Raising a lower bound a few pairs of Majorana operators at a time: one C–N π bond and one lone pair of the molecule C#CC=N with its C2–C3–N–H7 dihedral at 0°

The molecule C₃H₃N (SMILES C#CC=N, with its heavy atoms numbered from the left), with its C2–C3–N–H7 dihedral at 0°. Bond lengths in Å: C3–N 1.26. We keep 4 electrons in 3 atom-centred combinations of RHF/cc-pVDZ orbitals, and freeze the other 24. They are 1 = sp(N), 2 = p(C3), 3 = p(N).

Let a_p and b_p remove an up and a down electron from orbital p, and E_pq = a_p†a_q + b_p†b_q. Then H = Σ h_pq E_pq + ½ Σ (pq|rs) (E_pq E_rs − δ_qr E_ps) is defined by these rounded integrals, with h_pq = h_qp and (pq|rs) = (qp|rs) = (rs|pq). Any others are set to zero. That can drop small repulsion integrals, apart from their mean field, which we add to h. With that and the rounding, this H is only a model of the active space. Energies are in millihartree.
h11 = −2203, h22 = −1358, h33 = −2015, h23 = −147
(11|11) = 746, (11|22) = 322, (11|33) = 625, (22|22) = 613, (22|33) = 359, (33|33) = 703
(12|12) = 3, (13|13) = 70, (23|23) = 7
(11|23) = −18, (22|23) = −11, (33|23) = −14
(12|13) = −7

Number the spin orbitals so that c_p = a_p and c_(p+3) = b_p. Take the Majorana operators x_j = c_j† + c_j and w_j = c_j† − c_j, the second without its usual factor of i, to keep everything real. They all anticommute, and x_j† = x_j, w_j† = −w_j, x_j² = 1 and w_j² = −1. The occupation of spin orbital j is (1 − x_j w_j)/2. Then H is the average of this sum and its image under the exchange of up and down, j ↔ j + 3:
−3794.5 + 919.5 x1w1 + 375.5 x2w2 + 174 x2w3 − 174 w2x3 + 718 x3w3 + 159.5 x1w1x2w2 − 5.5 x1w1x2w3 + 5.5 x1w1w2x3 + 277.5 x1w1x3w3 + 186.5 x1w1x4w4 + 161 x1w1x5w5 − 9 x1w1x5w6 + 9 x1w1w5x6 + 312.5 x1w1x6w6 + 0.75 x1w2x4w5 − 3.5 x1w3x4w5 − 1.5 x1w2w4x5 + 3.5 w1x3x4w5 + 17.5 x1w3x4w6 + 3.5 x1w3w4x5 − 35 x1w3w4x6 + 0.75 w1x2w4x5 − 3.5 w1x3w4x5 + 17.5 w1x3w4x6 + 176 x2w2x3w3 + 153.25 x2w2x5w5 − 5.5 x2w3x5w5 + 5.5 w2x3x5w5 + 179.5 x2w2x6w6 + 1.75 x2w3x5w6 − 3.5 x2w3w5x6 − 7 x2w3x6w6 + 1.75 w2x3w5x6 + 7 w2x3x6w6 + 175.75 x3w3x6w6

E₀ is the lowest energy of this finite-basis H for N↑ = 2 up and N↓ = 2 down electrons. ⟨H⟩ is linear in the moments, the expectation values of products of Majorana operators. As H is real, we can take the state to be real. Then products that are minus their own adjoint have moment zero, and so do those that change N↑ by an odd number. We also average the state over the exchange, so that images have the same moment. Minimizing ⟨H⟩ over all values of the moments that meet a chosen set of necessary conditions is a semidefinite program, and gives a lower bound (the moment or sum-of-squares hierarchy, or bootstrap).

The conditions that we impose are:
- Box bounds: every moment is within ±1.
- The square O†O has ⟨O†O⟩ ≥ 0 for every real combination O of the operators in a chosen basis, so that their moment matrix ⟨A†B⟩ is positive semidefinite. The basis can hold 1 and any product of two Majorana operators. The matrix has two blocks: mixed, for those that change N↑ by one, and same-spin, for the others. A moment enters the program when it first appears in H or in a condition, so a larger basis can bring new unknowns. So we test a candidate on the known part of its matrix, leaving out the operators whose products with it are new moments.
- Sum rules: ⟨(2N↑ − 4)P⟩ = ⟨(2N↓ − 4)P⟩ = 0 for every operator P that the basis can hold, where 2N↑ = 3 − x1w1 − x2w2 − x3w3 and 2N↓ = 3 − x4w4 − x5w5 − x6w6.

This H is small enough to diagonalize, so we do that first. To make a trial state, we take the main kets of the exact lowest state, and optimize and round their amplitudes. This trial state, which we don't normalize, gives an upper bound. Its kets give the occupations of the spin orbitals, whose creators stand in that order.
ψ = 20|101110⟩ + 20|110101⟩ + 16|101101⟩ + 12|110110⟩ − |011011⟩
Its energy is U ≈ −5106.538. By the gap we mean U minus the lower bound, and by a gain or loss a rise or fall of the lower bound. We also use E₀ to judge our progress and decide when to stop.

We start with these operators in the basis:
Block same-spin: 1
The bound is then −5459.

At each step we look for single operators or small groups that would rule out the current minimizer, and shortlist them, mainly by cheap estimates that use ψ. We try each candidate by solving again, and keep the one that raises the bound most per operator. Those that we show or work through are picked afterwards: the winner, and a sample that favours large gains and violations. Choices are made before rounding, and ties or very near ties are broken arbitrarily. Gains, losses and computed bounds follow from the rounded gaps, so a very small gain or loss shows as zero. Moments, matrix entries, weights and other diagnostics are each rounded from unrounded values, so they can disagree in the last digits, or show as zero when small. Numbers are computed in floating point unless they are called proved. Proved bounds are rounded outwards, and the windows between them come from the printed numbers. By the minimizer we mean the optimal moments, taken near their analytic centre if they aren't unique.

In tables, O combines the new operators, and perhaps some already in the basis, so that its square has a negative average at the minimizer.

Steps 1 and 2, showing only what we keep:
step | gap | add | O | ⟨O†O⟩ | in ψ | gain
1 | 352 | x2w2, x2x3, x5w5 | x2w2 + 0.9 x5w5 + 0.5 x2x3 − 0.9 | −3.3 | 1.0 | 171
2 | 180.6 | x4w4 | x4w4 − 0.7 x2w2 + 0.7 | −0.89 | 0.62 | 42.4

The dual solution is a certificate: it writes ⟨H⟩ as the bound plus nonnegative terms, such as weighted squares. A term's slack is its value in ψ, so the slacks add up to the gap and show where the bound, or ψ, falls short. In a tight certificate, an operator's square can therefore have a large weight only if the operator nearly annihilates ψ. A certificate's split into squares isn't unique, so squares that we quote in different places can come from different splits.

Step 3. The gap is 138.2. We try 22 candidates.
Terms with most slack, taking at most one from each block: 35(1 − ⟨x1w3w4x6⟩) has 34; 50(1 + ⟨x3w3x6w6⟩) has 33.
The off-diagonal moments that lower the minimizer's energy most, relative to ψ, are ⟨x1w3w4x6⟩ = 1 (0.02 in ψ; coefficient −35 in ⟨H⟩, counting every term with this moment), ⟨x1w3x4w6⟩ = −1 (−0.02 in ψ; coefficient 17.5 in ⟨H⟩), ⟨w1x3w4x6⟩ = −1 (−0.02 in ψ; coefficient 17.5 in ⟨H⟩) and ⟨x2w3w5x6⟩ = 1 (−0.99 in ψ; coefficient −3.5 in ⟨H⟩).
As a check, we then solve for each operator not yet in block same-spin, with these gains: x1w1 → 34.9; x1x2 → 0.0; x1w2 → 0.0; x1x3 → 0.0; x1w3 → 0.0; w1x2 → 0.0; w1w2 → 0.0; w1x3 → 0.0; w1w3 → 0.0; x2w3 → 1.4; w2x3 → 1.4; w2w3 → 0.0; x3w3 → 34.9; x4x5 → 0.0; x4w5 → 0.0; x4x6 → 0.0; x4w6 → 0.0; w4x5 → 0.0; w4w5 → 0.0; w4x6 → 0.0; w4w6 → 0.0; x5x6 → 0.0; x5w6 → 1.3; w5x6 → 1.3; w5w6 → 0.0; x6w6 → 0.0.
The best of these is also the best of our candidates. We keep x1w1. To see why x1w1 and the constant go together, note that x1w1|101110⟩ = −|101110⟩. So this ket of ψ is annihilated by x1w1 + 1. Its square averages to 0.003 in ψ, against 1.0 for x1w1 alone. The new certificate has x1w1 in the square of x2w2 + 0.98 x1w1 + 0.92 x2x3 + 1.32 + …, with weight 64.

Step 4. The gap is 103.3. We try 22 candidates, and show 12.
Terms with most slack: 35(1 − ⟨x1w3w4x6⟩) has 34; 18(1 + ⟨x1w3x4w6⟩) has 17; 18(1 + ⟨w1x3w4x6⟩) has 17.
(a) The minimizer has ⟨x1w3w4x6⟩ = 1 (0.02 in ψ; coefficient −35 in ⟨H⟩) and ⟨x1w1⟩ = −1. For O = x1w4 + 0.7 x1x4 + 0.7 w3x6,
⟨O†O⟩ = 1.98 + 1.4⟨x1w1⟩ − 1.4⟨x1w3w4x6⟩ = 1.98 − 1.40 − 1.40 = −0.82, against 0.55 in ψ.
Adding x1x4, x1w4 and w3x6 would constrain ⟨x1w3w4x6⟩, whose box-bound term has slack 34. They gain 30.5.
(b) The minimizer has ⟨x2w3⟩ = −0.92. For O = w3w4 + 0.7 x1x6 + 0.7 x2w4,
⟨O†O⟩ = 1.98 − 1.4⟨x1w3w4x6⟩ + 1.4⟨x2w3⟩ = 1.98 − 1.40 − 1.29 = −0.71, against 0.65 in ψ.
Adding x1x6, x2w4 and w3w4 would constrain ⟨x1w3w4x6⟩, whose box-bound term has slack 34. They gain 20.4.
Gains from other candidates: x2w3 and x5w6 → 4.6; x2w3, x5w6 and w5x6 → 12.0; x2w3 and w5x6 → 8.9; w2x3 → 1.5; w2x3 and x5w6 → 8.9; w2x3 and w5x6 → 4.6; w5x6 → 1.4; x1x4, w1x4 and w3w6 → 16.3; x1w4, w1w4 and w3x6 → 30.5; x1x6, w3x4 and w3w4 → 30.5.
We keep x1x4, x1w4 and w3x6. Note that x1x4|101110⟩ = −x1w4|101110⟩. So this ket of ψ is annihilated by x1x4 + x1w4. Its square averages to 0.003 in ψ, against 1.0 for x1x4 alone. The new certificate has x1x4 in the square of x1w4 + 0.97 x1x4 + 0.25 w3x6, with weight 71.

Step 5. The gap is 72.8. We try 22 candidates, and show 11.
(a) The minimizer has ⟨x2w3x5w6⟩ = −1 (0.99 in ψ; coefficient 1.75 in ⟨H⟩), ⟨x1w1x2w3⟩ = 0.92 and ⟨x1w1x5w6⟩ = 1. For O = x1w1 − x2w3 − x5w6,
⟨O†O⟩ = 3 − 2⟨x1w1x2w3⟩ − 2⟨x1w1x5w6⟩ + 2⟨x2w3x5w6⟩ = 3.00 − 1.84 − 2.00 − 2.00 = −2.84, against 1.2 in ψ.
Adding x2w3 and x5w6 would constrain ⟨x2w3x5w6⟩, ⟨x2w3x5w5⟩ and ⟨x1w1x5w6⟩, whose box-bound terms have slack 3 + 1 + 0 = 4. They gain 5.1, and separately they gain 1.7 and 1.6.
(b) The minimizer has ⟨x1w3x4w6⟩ = −1 (−0.02 in ψ; coefficient 17.5 in ⟨H⟩) and ⟨x1w1⟩ = −0.97. For O = x1x4 + 0.7 x1w4 + 0.7 w3w6,
⟨O†O⟩ = 1.98 + 1.4⟨x1w1⟩ + 1.4⟨x1w3x4w6⟩ = 1.98 − 1.36 − 1.40 = −0.78, against 0.55 in ψ.
Adding w3w6 would constrain ⟨x1w3x4w6⟩, whose box-bound term has slack 17. It gains 16.9.
Gains from other candidates: x2w3 and w5x6 → 9.2; w2x3 → 1.6; w2x3, x5w6 and w5x6 → 12.1; x5w6 → 1.6; w5x6 → 1.6; x2w6, w3x5 and w3w6 → 23.7; w2x6 → 3.4; w2w6 → 3.4; w3x5 → 3.4.
We keep w3w6. The new certificate has w3w6 in the square of x1w4 + 0.98 x1x4 + 0.24 w3x6 + 0.12 w3w6, with weight 73, and its cross terms with w3w6 supply all of the coefficient 17.5 of ⟨x1w3x4w6⟩ in ⟨H⟩.

Step 6. The gap is 55.9. We try 24 candidates, and show 10.
Terms with most slack: 18(1 + ⟨w1x3w4x6⟩) has 17; 3.5(1 − ⟨x2w3w5x6⟩) has 7.
(a) The minimizer has ⟨x2w3x5w6⟩ = −1 (0.99 in ψ; coefficient 1.75 in ⟨H⟩), ⟨x1w1x2w3⟩ = 0.92 and ⟨x1w1x5w6⟩ = 1. For O = x1w1 − x2w3 − x5w6,
⟨O†O⟩ = 3 − 2⟨x1w1x2w3⟩ − 2⟨x1w1x5w6⟩ + 2⟨x2w3x5w6⟩ = 3.00 − 1.84 − 2.00 − 2.00 = −2.84, against 1.2 in ψ.
Adding x2w3 and x5w6 would constrain ⟨x2w3x5w6⟩, ⟨x2w3x5w5⟩ and ⟨x1w1x5w6⟩, whose box-bound terms have slack 3 + 1 + 0 = 4. They gain 5.1, and separately they gain 1.7 and 1.6.
(b) The minimizer has ⟨w1x3w4x6⟩ = −1 (−0.02 in ψ; coefficient 17.5 in ⟨H⟩) and ⟨x1w1⟩ = −0.97. For O = w1w4 + 0.7 x1w4 + 0.7 x3x6,
⟨O†O⟩ = 1.98 + 1.4⟨x1w1⟩ + 1.4⟨w1x3w4x6⟩ = 1.98 − 1.36 − 1.40 = −0.78, against 0.55 in ψ.
Adding w1w4 and x3x6 would bring in the new moments ⟨x1x3x4x6⟩ and ⟨w1w3w4w6⟩, and constrain ⟨w1x3w4x6⟩, whose box-bound term has slack 17. They gain 17.6, and separately they gain 2.4 and 0.0.
Gains from other candidates: x2w3 and w5x6 → 9.3; w2x3 → 1.6; w5x6 → 1.6; x2w5, x2x6 and w3w5 → 10.2; w2x6 → 3.5; w2w6 → 3.5; w3x5 → 3.1; w3w5 → 2.7.
We keep w1w4 and x3x6. Note that w1w4|101110⟩ = −x1w4|101110⟩. So this ket of ψ is annihilated by w1w4 + x1w4. Its square averages to 0.003 in ψ, against 1.0 for w1w4 alone. The new certificate has w1w4 in the square of x1w4 + 0.7 w1w4 + 0.32 x1x4 + 0.09 x3x6 + …, with weight 134, and its cross terms with w1w4 supply all of the coefficient 17.5 of ⟨w1x3w4x6⟩ in ⟨H⟩.

Step 7. The gap is 38.3. We try 25 candidates, and show 12.
(a) The minimizer has ⟨x2w3x5w5⟩ = −1 (−0.13 in ψ; coefficient −5.5 in ⟨H⟩), ⟨x1w1x2w2⟩ = −0.11 and ⟨x1w1x5w6⟩ = 1. For O = x5w6 − 0.7 x1w1 + 0.7 x2w2,
⟨O†O⟩ = 1.98 − 1.4⟨x1w1x5w6⟩ + 1.4⟨x2w3x5w5⟩ − 0.98⟨x1w1x2w2⟩ = 1.98 − 1.40 − 1.40 + 0.11 = −0.71, against 0.58 in ψ.
Adding x5w6 would constrain ⟨x2w3x5w5⟩ and ⟨x1w1x5w6⟩, whose box-bound terms have slack 1.3 + 0.1 = 1.4. It gains 1.5.
(b) The minimizer has ⟨x2w3w5x6⟩ = 1 (−0.99 in ψ; coefficient −3.5 in ⟨H⟩), ⟨x2w3⟩ = −0.92 and ⟨w2x3⟩ = 0.92. For O = x2w5 + x2x6 + w3x6,
⟨O†O⟩ = 3 − 2⟨w2x3⟩ − 2⟨x2w3w5x6⟩ + 2⟨x2w3⟩ = 3.00 − 1.84 − 2.00 − 1.84 = −2.68, against 1.2 in ψ.
Adding x2w5 and x2x6 would bring in the new moments ⟨x1x3x4x5⟩ and ⟨w1w2x4x5⟩, and constrain ⟨x2w3w5x6⟩ and ⟨w1x3w4x5⟩, whose box-bound terms have slack 7.0 + 3.4 = 10.4. They gain 10.2, and separately they gain 0.1 and 3.7.
Gains from other candidates: x2w3 and x5w6 → 4.9; x2w3, x5w6 and w5x6 → 12.4; x2w3 and w5x6 → 9.2; w2x3 → 1.5; w2x3 and x5w6 → 9.1; w5x6 → 1.5; x2w5 and w3w5 → 10.2; x2w6 → 2.1; w2x6 → 4.5; w2w6 → 3.2.
We keep x2w5 and x2x6. Note that x2w5|101101⟩ = −x2x6|101110⟩. These kets have amplitudes 16 and 20 in ψ, so they cancel in x2w5 + 0.8 x2x6. Its square averages to 0.15 in ψ, against 1.0 for x2w5 alone. The new certificate has x2w5 in the square of x2x6 + 0.56 x2w5 + 0.5 w3x6 − 0.18 w1w4 + …, with weight 6.3, and its cross terms with x2w5 supply all of the coefficient −3.5 of ⟨x2w3w5x6⟩ in ⟨H⟩.

Step 8. The gap is 28.05. We try 24 candidates, and show 10.
Terms with most slack: 1.8(1 + ⟨x2w3x5w6⟩) has 3.5; 1.8(1 + ⟨w2x3w5x6⟩) has 3.5; 3.5(1 − ⟨x1w3x4w5⟩) has 3.4.
Off the diagonal, the energy is lowered most by ⟨w2x3x6w6⟩ = −0.91 (−0.13 in ψ; coefficient 7 in ⟨H⟩), ⟨x2w3x5w6⟩ = −1 (0.99 in ψ; coefficient 1.75 in ⟨H⟩), ⟨w2x3w5x6⟩ = −1 (0.99 in ψ; coefficient 1.75 in ⟨H⟩) and ⟨x1w3x4w5⟩ = 1 (0.03 in ψ; coefficient −3.5 in ⟨H⟩).
add | O | ⟨O†O⟩ | in ψ | gain
x2w3 | x2w3 + 0.8 x2w2 + 0.8 x2x3 − 0.8 x4w4 + 0.5 x5w5 | −0.22 | 0.13 | 0.52
w2x3, w5x6 | x1w1 + w2x3 + w5x6 | −2.8 | 1.2 | 4.52
w2x5 | x1w4 + 0.7 x1x4 + 0.7 w2x5 | −0.78 | 0.55 | 1.49
w2w5 | w2w5 + 0.6 x2x6 + 0.6 x3x6 + 0.5 x1x4 | −1.3 | 3.0 | 2.22
w2w5, w2x6 | w2w5 + w2x6 + x3x6 | −2.6 | 1.2 | 9.48
w2w5, w2x6, x3w5 | w2w5 + w2x6 + x3w5 + x3x6 | −7.3 | 0.48 | 10.03
w2x6 | w2x6 − 0.6 x1w4 + 0.6 x2w5 + 0.6 x3x6 | −1.4 | 0.78 | 5.72
w2w6 | x1x4 + 0.7 x1w4 − 0.7 w2w6 | −0.78 | 0.54 | 5.33
x3w5 | w3x6 + 0.7 x2x6 − 0.7 x3w5 | −0.57 | 0.49 | 2.41
w3x5 | x1w4 + 0.7 x1x4 − 0.7 w3x5 | −0.78 | 0.54 | 4.81
We keep w2x6.

Step 9. The gap is 22.33. We try 23 candidates, and show 9.
add | O | ⟨O†O⟩ | in ψ | gain
x1w3, w1w3, x4w5 | x1w3 + 0.7 w1w3 − 0.7 x4w5 | −0.79 | 0.54 | 2.73
x2w3 | x2w3 + 0.8 x2w2 − 0.8 x4w4 + 0.7 x2x3 + 0.5 x5w5 | −0.21 | 0.15 | 0.64
x2w3, x5w6 | x1w1 − x2w3 − x5w6 | −2.8 | 1.2 | 3.73
x2x5, w3x5 | x2x5 + w3x5 + w3w6 | −2.6 | 1.2 | 9.97
w2w5 | w2w5 + w2x6 + x3x6 | −2.6 | 1.2 | 3.76
w2w5, x3w5 | w2w5 + w2x6 + x3w5 + x3x6 | −7.3 | 0.48 | 4.31
w2w6 | x1x4 + 0.7 x1w4 − 0.7 w2w6 | −0.79 | 0.54 | 4.69
x3w5 | w2x6 + x3w5 + x3x6 | −2.6 | 1.2 | 3.49
w3x5 | x1w4 + 0.7 x1x4 − 0.7 w3x5 | −0.79 | 0.54 | 5.85
We keep w3x5. Note that w3x5|101101⟩ = −w3w6|101110⟩. These kets have amplitudes 16 and 20 in ψ, so they cancel in w3x5 + 0.8 w3w6. Its square averages to 0.15 in ψ, against 1.0 for w3x5 alone. The new certificate has w3x5 in the square of w3w6 + 0.95 w3x5 − 0.7 w1w4 − 0.17 x1w4 + …, with weight 11, and its cross terms with w3x5 supply all of the coefficient 3.5 of ⟨x1w3w4x5⟩ in ⟨H⟩.

Step 10. The gap is 16.48. We try 22 candidates, and show 6.
Terms with most slack: 1.8(1 + ⟨x2w3x5w6⟩) has 3.5; 1.8(1 + ⟨w2x3w5x6⟩) has 3.5.
Off the diagonal, the energy is lowered most by ⟨x2w3x5w6⟩ = −1 (0.99 in ψ; coefficient 1.75 in ⟨H⟩), ⟨w2x3w5x6⟩ = −1 (0.99 in ψ; coefficient 1.75 in ⟨H⟩), ⟨x1w3x4w5⟩ = 1 (0.03 in ψ; coefficient −3.5 in ⟨H⟩) and ⟨x1w3w4x6⟩ = 0.09 (0.02 in ψ; coefficient −35 in ⟨H⟩).
add | O | ⟨O†O⟩ | in ψ | gain
x1w3, w1w3, x4w5 | x1w3 + 0.7 w1w3 − 0.7 x4w5 | −0.81 | 0.54 | 2.98
w2x3, w5x6 | x1w1 + w2x3 + w5x6 | −2.8 | 1.2 | 3.22
x2x5 | x2x5 + w3x5 + w3w6 | −2.7 | 1.2 | 4.12
w2w5 | w2w5 + w2x6 + x3x6 | −2.7 | 1.2 | 4.09
w2w6 | x1x4 + 0.7 x1w4 − 0.7 w2w6 | −0.81 | 0.54 | 4.46
w3w5 | x1x4 + 0.7 x1w4 − 0.7 w3w5 | −0.81 | 0.54 | 3.67
We keep w2w6. The new certificate has w2w6 in the square of x2x6 + 0.63 x2w5 − 0.37 w2w6 + 0.2 x1x4 + …, with weight 24, and its cross terms with w2w6 supply all of the coefficient −3.5 of ⟨x1w3x4w5⟩ in ⟨H⟩.

Step 11. The gap is 12.02. We try 22 candidates, and show 9.
Terms with most slack: 1.8(1 + ⟨x2w3x5w6⟩) has 3.5; 1.8(1 + ⟨w2x3w5x6⟩) has 3.5.
(a) The minimizer has ⟨x2w3x5w6⟩ = −1 (0.99 in ψ; coefficient 1.75 in ⟨H⟩) and ⟨x2w3⟩ = −0.92. For O = x2w6 + w3x5 + w3w6,
⟨O†O⟩ = 3 + 2⟨x2w3x5w6⟩ + 4⟨x2w3⟩ = 3.00 − 2.00 − 3.68 = −2.68, against 1.2 in ψ.
Adding x2w6 would bring in the new moment ⟨w1w3x4x5⟩, and constrain ⟨x2w3x5w6⟩, whose box-bound term has slack 3.5. It gains 4.18.
(b) The minimizer has ⟨w2x3w5x6⟩ = −1 (0.99 in ψ; coefficient 1.75 in ⟨H⟩) and ⟨w2x3⟩ = 0.92. For O = w2w5 + w2x6 + x3x6,
⟨O†O⟩ = 3 − 4⟨w2x3⟩ + 2⟨w2x3w5x6⟩ = 3.00 − 3.68 − 2.00 = −2.68, against 1.2 in ψ.
Adding w2w5 would bring in the new moments ⟨w1w2w4w5⟩ and ⟨w2w3w5w6⟩, and constrain ⟨w2x3w5x6⟩ and ⟨x1w2x4w5⟩, whose box-bound terms have slack 3.5 + 0.7 = 4.2. It gains 4.16.
Gains from other candidates: w2x3, x5w6 and w5x6 → 4.09; w2x3 and w5x6 → 4.02; w1x4 → 2.13; x2x5 → 4.08; x2x5 and x2w6 → 4.95; w2x5 → 2.59; x3w5 → 3.91.
We keep x2w6.

Step 12. The gap is 7.84. We try 22 candidates.
Terms with most slack: 1.8(1 + ⟨w2x3w5x6⟩) has 3.5; 1.5(1 − ⟨x1w2w4x5⟩) has 1.5.
Off the diagonal, the energy is lowered most by ⟨w2x3w5x6⟩ = −1 (0.99 in ψ; coefficient 1.75 in ⟨H⟩), ⟨x1w3w4x6⟩ = 0.07 (0.02 in ψ; coefficient −35 in ⟨H⟩), ⟨x1w2w4x5⟩ = 1 (0.03 in ψ; coefficient −1.5 in ⟨H⟩) and ⟨x1w2x4w5⟩ = −1 (−0.03 in ψ; coefficient 0.75 in ⟨H⟩).
As a check, we then solve for each operator not yet in block mixed, with these gains: x1x5 → 0.00; x1w5 → 0.00; x1x6 → 0.00; x1w6 → 0.00; w1x4 → 2.31; w1x5 → 0.00; w1w5 → 0.00; w1x6 → 0.00; w1w6 → 0.00; x2x4 → 0.00; x2w4 → 0.00; x2x5 → 0.77; w2x4 → 0.00; w2w4 → 0.00; w2x5 → 2.12; w2w5 → 4.25; x3x4 → 0.00; x3w4 → 0.00; x3x5 → 0.94; x3w5 → 3.51; x3w6 → 0.15; w3x4 → 0.00; w3w4 → 0.00; w3w5 → 0.93.
The best of these is also the best of our candidates. We keep w2w5.

Step 13. The gap is 3.59. We try 23 candidates, and show 9.
Terms with most slack: 1.5(1 − ⟨x1w2w4x5⟩) has 1.5; the square of x1w4 + 0.51 x1x4 + 0.49 w1w4 + 0.06 w3x6 + … with weight 209 has 0.9.
(a) The minimizer has ⟨x1w2w4x5⟩ = 1 (0.03 in ψ; coefficient −1.5 in ⟨H⟩) and ⟨x1w1⟩ = −0.99. For O = w1x4 + 0.7 x1x4 + 0.7 x2w5,
⟨O†O⟩ = 1.98 + 1.4⟨x1w1⟩ − 1.4⟨x1w2w4x5⟩ = 1.98 − 1.39 − 1.40 = −0.81, against 0.55 in ψ.
Adding w1x4 would bring in the new moments ⟨x1x3w4w5⟩ and ⟨w1w3x4x6⟩, and constrain ⟨x1w2w4x5⟩, whose box-bound term has slack 1.46. It gains 2.30.
(b) For O = w1x2 + 0.7 x1x2 − 0.7 x4w5,
⟨O†O⟩ = 1.98 + 1.4⟨x1w1⟩ − 1.4⟨x1w2w4x5⟩ = 1.98 − 1.39 − 1.40 = −0.81, against 0.55 in ψ.
Adding x1x2, w1x2 and x4w5 would constrain ⟨x1w2w4x5⟩, whose box-bound term has slack 1.46. They gain 1.29, though none of them helps alone.
Gains from other candidates: x1w2, w1w2 and w4x5 → 1.29; x1w2, x4x5 and w4x5 → 1.29; w1x2, x4w5 and w4w5 → 1.29; x1w5, w1w5 and x2x4 → 1.29; w1w5, x2x4 and x2w4 → 1.29; x2x5 → 1.39; w2x5 → 2.12.
We keep w1x4.

Step 14. The gap is 1.291. We try 24 candidates, and show 9.
Terms with most slack: 0.75(1 + ⟨w1x2w4x5⟩) has 0.73; the square of x1x4 + 0.96 w1x4 + 0.94 x1w4 + 0.9 w1w4 + … with weight 63 has 0.37.
(a) The minimizer has ⟨w1x2w4x5⟩ = −1 (−0.03 in ψ; coefficient 0.75 in ⟨H⟩) and ⟨x1w1⟩ = −1.00. For O = w1w4 + 0.7 x1w4 + 0.7 x2x5,
⟨O†O⟩ = 1.98 + 1.4⟨x1w1⟩ + 1.4⟨w1x2w4x5⟩ = 1.98 − 1.40 − 1.40 = −0.82, against 0.55 in ψ.
Adding x2x5 would bring in the new moments ⟨x1x2x4x5⟩ and ⟨x2x3x5x6⟩, and constrain ⟨w1x2w4x5⟩, whose box-bound term has slack 0.73. It gains 1.074.
(b) For O = w4x5 + 0.7 w1x2 + 0.7 x4x5,
⟨O†O⟩ = 1.98 + 1.4⟨w1x2w4x5⟩ + 1.4⟨x1w1⟩ = 1.98 − 1.40 − 1.40 = −0.82, against 0.55 in ψ.
Adding w1x2, x4x5 and w4x5 would bring in the new moment ⟨x1x2x5x6⟩, and constrain ⟨w1x2w4x5⟩, whose box-bound term has slack 0.73. They gain 0.684, though none of them helps alone.
Gains from other candidates: x1x2, w1x2 and w4x5 → 0.684; w1x2, w4x5 and w4w6 → 0.464; x1w6, w1x5 and x2w4 → 0.438; w1x5, w1w6 and x2w4 → 0.464; w1x5, x2w4 and w3w4 → 0.464; x3x5 → 0.490; x3x5 and w3w5 → 0.503.
We keep x2x5.

If a square averages to −v at the minimizer, forcing it up to zero should raise the bound by about kv²/2, where k is its stiffness. A new operator often gains more than that, since it allows other squares too. One extra solve gives the stiffness of every square: 1/k = gᵀ(∇²Φ)⁻¹g, where g is the gradient of that average with respect to the independent moments, and Φ = −μ Σ log det is the interior-point solver's barrier, summed over the blocks and scalar inequalities, at the central path's point with μ = gap/200. These estimates can be a poor guide, so we leave them out at steps where box bounds account for much of the gap, and out of a step's table, or its set of worked examples, if that has an estimate far above the gap.

Step 15. The gap is 0.217. We try 22 candidates, and show 9.
add | lowest eigenvector of the enlarged matrix | eigenvalue −v | eigenvector's square in ψ | k | kv²/2 | gain
x2w3, x5w6 | 0.7 x1w1 − 0.6 x4w4 + 0.3 x5w6 − 0.3 x2w3 + … | −0.00073 | 0.00016 | 62000 | 0.017 | 0.030
w2x3, w2w3, x3w3 | 0.6 x4w4 + 0.4 x3w3 − 0.4 x1w1 + 0.3 w2w3 + … | −0.00049 | 0.00021 | 470000 | 0.056 | 0.042
x3w3, x5x6, x6w6 | 0.5 x1w1 − 0.5 x4w4 + 0.4 x2x3 − 0.4 x5x6 + … | −0.00084 | 0.00026 | 110000 | 0.039 | 0.044
x5x6 | 0.6 x1w1 − 0.6 x4w4 + 0.3 x2x3 − 0.3 x5x6 + … | −0.00047 | 0.00015 | 360000 | 0.040 | 0.044
w2x5 | 0.5 w2x5 + 0.4 w2w6 + 0.4 w1w4 + 0.4 x1w4 + … | −0.020 | 0.0009 | 420 | 0.084 | 0.150
x3x5 | 0.5 x3x5 − 0.4 w2w6 − 0.4 w1w4 − 0.4 x1w4 + … | −0.012 | 0.0007 | 1000 | 0.072 | 0.156
x3w5 | 0.6 x3w5 − 0.3 w3x5 − 0.3 x1w4 − 0.3 w1w4 + … | −0.0030 | 0.00009 | 24000 | 0.11 | 0.162
x3w6 | 0.5 x3w6 + 0.4 w2w6 + 0.4 w1w4 + 0.4 w1x4 + … | −0.019 | 0.0007 | 460 | 0.083 | 0.165
w3w5 | 0.6 w3w5 + 0.4 w1w4 + 0.4 x1w4 + 0.4 w1x4 + … | −0.014 | 0.0004 | 770 | 0.075 | 0.159
We keep x3w6.

With 21 operators added, the bound is −5106.590 and the gap is 0.052. We stop here, because little is left to gain in this way.

Gains from completing one block: same-spin → 0.002; mixed → 0.002.
Putting every allowed operator into the basis would leave a gap of 0.050.

For a proof in whole numbers, we take the conditions that we chose, and leave out operators or split blocks wherever that loses little. We then search for whole numbers near their sum-of-squares certificate for 20⟨H⟩, by lattice reduction and simulated annealing. Each Gram matrix Z below is given by its lower triangle. It is positive semidefinite, since in Gaussian elimination no pivot is negative, and a zero pivot has only zeros beside it, and so Σ Z_AB ⟨A†B⟩ ≥ 0.

x1w1: 398
x4w4: −385 373
x2w2: 84 −76 69
x2x3: 71 −64 61 54
x5w5: 34 −31 26 23 10
Pivots: 398, 0.58, 3.3, 0, 0.14

w1w4: 1456
x1w4: 1204 1448
x1x4: 956 1204 1425
w1x4: 1209 962 1176 1423
w2x6: 119 −35 −138 0 1348
x2x6: −35 111 0 −134 −171 1207
x2w6: −111 −23 79 −7 −908 317 1047
w2w6: 0 −149 −35 108 223 −955 −151 915
w3w6: 0 62 175 114 −706 39 647 6 548
x2x5: 8 −35 0 18 262 30 137 38 −14 517
x3x6: 175 106 0 69 739 40 −592 −10 −461 0 509
w3x6: 73 180 96 0 −103 682 35 −600 −23 −132 74 476
x3w6: 87 0 80 170 29 −537 39 589 96 −29 −46 −347 441
w2w5: 0 −43 7 28 334 −40 50 116 0 414 26 −136 33 418
w3x5: −24 −28 38 23 5 −81 39 20 97 263 −108 −94 −54 229 304
x2w5: 16 0 −2 15 74 219 143 −64 21 135 31 40 5 109 −3 154
Pivots: 1456, 452, 419, 2.0, 1143, 1073, 329, 40, 66, 59, 22, 15, 0.27, 0.08, 0.01, 0.03

Sum rules: (2N↑ − 4)(−4996 − 2599 x1w1 − 485 x2w2 + 118 x2x3 + 110 x2w3 − 108 w2x3 − 2951 x3w3 − 1119 x4w4 − 2185 x5w5 + 180 x5w6 − 178 w5x6 − 5131 x6w6)
Subtract the averages of all these from 20⟨H⟩. For example, these coefficients of 20⟨H⟩ split as follows:
⟨x2w3⟩: 3480 = 3652 (mixed) − 172 (sum rules)
⟨w2x3⟩: −3480 = −122 (same-spin) − 3762 (mixed) + 404 (sum rules)
⟨x1w1x2w3⟩: −110 = −110 (sum rules)
⟨x1w1w2x3⟩: 110 = 108 (sum rules) + 2 (remainder)
⟨x1w1x5w6⟩: −180 = −180 (sum rules)
⟨x1w1w5x6⟩: 180 = 178 (sum rules) + 2 (remainder)
⟨x2w3w5x6⟩: −70 = −80 (mixed) + 10 (remainder)
The remainder is −101461 + 90⟨x1w1⟩ + 2⟨x1w1w2x3⟩ − 455⟨x1w1x4w4⟩ + 2⟨x1w1w5x6⟩ + ⟨x1w2x4w5⟩ − ⟨w1x2w4x5⟩ + 84⟨x2w2x3w3⟩ − 15⟨x2w3x5w6⟩ + 10⟨x2w3w5x6⟩ − 17⟨w2x3w5x6⟩, which by the box bounds is at least −102138.
So E₀ ≥ −102138/20. The computed bound was −5106.590, so this shorter proof gives up 0.310.

With the trial state, we have proved −5106.900 ≤ E₀ ≤ −5106.537, a window of 0.363. Our earlier diagonalization gave E₀ ≈ −5106.588, so the lower bound is off by 0.312 and the upper by 0.051.